Driven two-photon Jaynes–Cummings model: bounds on ⟨a†a⟩

A doublet (σz = ±1, σ₊ = σ₋† = |↑⟩⟨↓|) couples to an untruncated oscillator a. In units of a's quantum,
H = a†a + 0.1σz + 0.4(a²σ₊ + a†²σ₋) + 0.5(σ₊ + σ₋).
Enclose ⟨a†a⟩ in the lowest of the states that H connects to |0,↓⟩ (no quanta).

Bounds are rounded outwards (lower ones down, upper ones up), and pivots are rounded down. Widths come from the printed numbers.

a²σ₊ annihilates |0,↓⟩, and σ₊ and a†²σ₋ alternately generate |0,↓⟩, |0,↑⟩, |2,↓⟩, |2,↑⟩, |4,↓⟩, …. In this chain d(n) = ⟨n|H|n⟩ and β(n) = ⟨n−1|H|n⟩², counting sites from 0.
|2j,↓⟩: d(2j) = 2j − 0.1, β(2j) = 0.16(2j)(2j−1).
|2j,↑⟩: d(2j+1) = 2j + 0.1, β(2j+1) = 0.25.
Thus d = −0.1, 0.1, 1.9, 2.1, 3.9, 4.1, 5.9, 6.1, … and β = 0, 0.25, 0.32, 0.25, 1.92, 0.25, 4.8, 0.25, ….

The lowest state is a trial state for H + εa†a, whose lowest level therefore obeys E(ε) ≤ E(0) + ε⟨a†a⟩. So E(0) is needed from above, and E(±ε) from below. The state ψ = (100, −94, 23, −5, 2) has Σψ² = 19394 and Σdψ² = −1000 + 883.6 + 1005.1 + 52.5 + 15.6 = 956.8, and the links subtract 2(9400√0.25 + 2162√0.32 + 115√0.25 + 10√1.92) ≥ 11988.7, so ⟨H⟩ ≤ (956.8 − 11988.7)/19394 ≤ −0.5688. Its own value of a†a, (1058 + 50 + 16)/19394 ≈ 0.0580, is no bound.

For ε = 0.05, d(2j) = 2.1j − 0.1 and d(2j+1) = 2.1j + 0.1. For any weight q > 0, a link can lower the energy by at most qψ(n)² + (β/q)ψ(n−1)², by a completed square. So H ≥ diag R, with R(n) = d(n) − q(n) − β(n+1)/q(n+1) and q(0) = 0. The weights q(2j) = 0.8(2j) and q(2j+1) = 0.8 give
R(2j) = 2.1j − 0.1 − 0.8(2j) − 0.3125 = 0.5j − 0.4125,
R(2j+1) = 2.1j + 0.1 − 0.8 − 0.2(2j+1) = 1.7j − 0.9.
Beyond site 4, R(n) ≥ R(6) = 1.0875 ≥ x = −0.5664, so there the pivots of H − x, eliminated inwards by p(n) = d(n) − x − β(n+1)/p(n+1), are at least q(n). From q(5) = 0.8, rounding down:
p(4): 4.6664 − 0.25/0.8 → 4.3539
p(3): 2.7664 − 1.92/4.3539 → 2.3254
p(2): 2.5664 − 0.25/2.3254 → 2.4588
p(1): 0.6664 − 0.32/2.4588 → 0.5362
p(0): 0.4664 − 0.25/0.5362 → 0.0001
All are positive, so E(0.05) ≥ −0.5664.

For ε = −0.05, d(2j) = 1.9j − 0.1 and d(2j+1) = 1.9j + 0.1. The same q gives R(2j) = 0.3j − 0.4125 and R(2j+1) = 1.5j − 0.9. Beyond site 4, R(n) ≥ R(6) = 0.4875 ≥ x = −0.572, and from q(5) = 0.8:
p(4): 4.272 − 0.25/0.8 → 3.9595
p(3): 2.572 − 1.92/3.9595 → 2.087
p(2): 2.372 − 0.25/2.087 → 2.2522
p(1): 0.672 − 0.32/2.2522 → 0.5299
p(0): 0.472 − 0.25/0.5299 → 0.0002
So E(−0.05) ≥ −0.572.

Hence ⟨a†a⟩ ≥ (−0.5664 + 0.5688)/0.05 = 0.048 and ⟨a†a⟩ ≤ (−0.5688 + 0.572)/0.05 = 0.064. With more digits in the energies, and ⟨a†a⟩ ≈ 0.0556 as the scale:
last site kept | ε | lower | upper | width/⟨a†a⟩
2 | ±0.1 | −0.03 | 0.16 | 3.4
2 | ±0.01 | −0.80 | 0.92 | 31
2 | ±0.001 | −8.6 | 8.7 | 311
4 | ±0.1 | 0.050 | 0.063 | 0.23
4 | ±0.01 | 0.0509 | 0.0607 | 0.18
4 | ±0.001 | 0.012 | 0.099 | 1.6
8 | ±0.1 | 0.050 | 0.062 | 0.22
8 | ±0.01 | 0.0550 | 0.0562 | 0.022
8 | ±0.001 | 0.05552 | 0.05564 | 0.0022

The curvature −E″(0) ≈ 0.11 adds about 0.11|ε| to the width at small ε, while errors in the energies are divided by |ε|. From the row with last site 8 and ε = ±0.001, 0.05552 ≤ ⟨a†a⟩ ≤ 0.05564.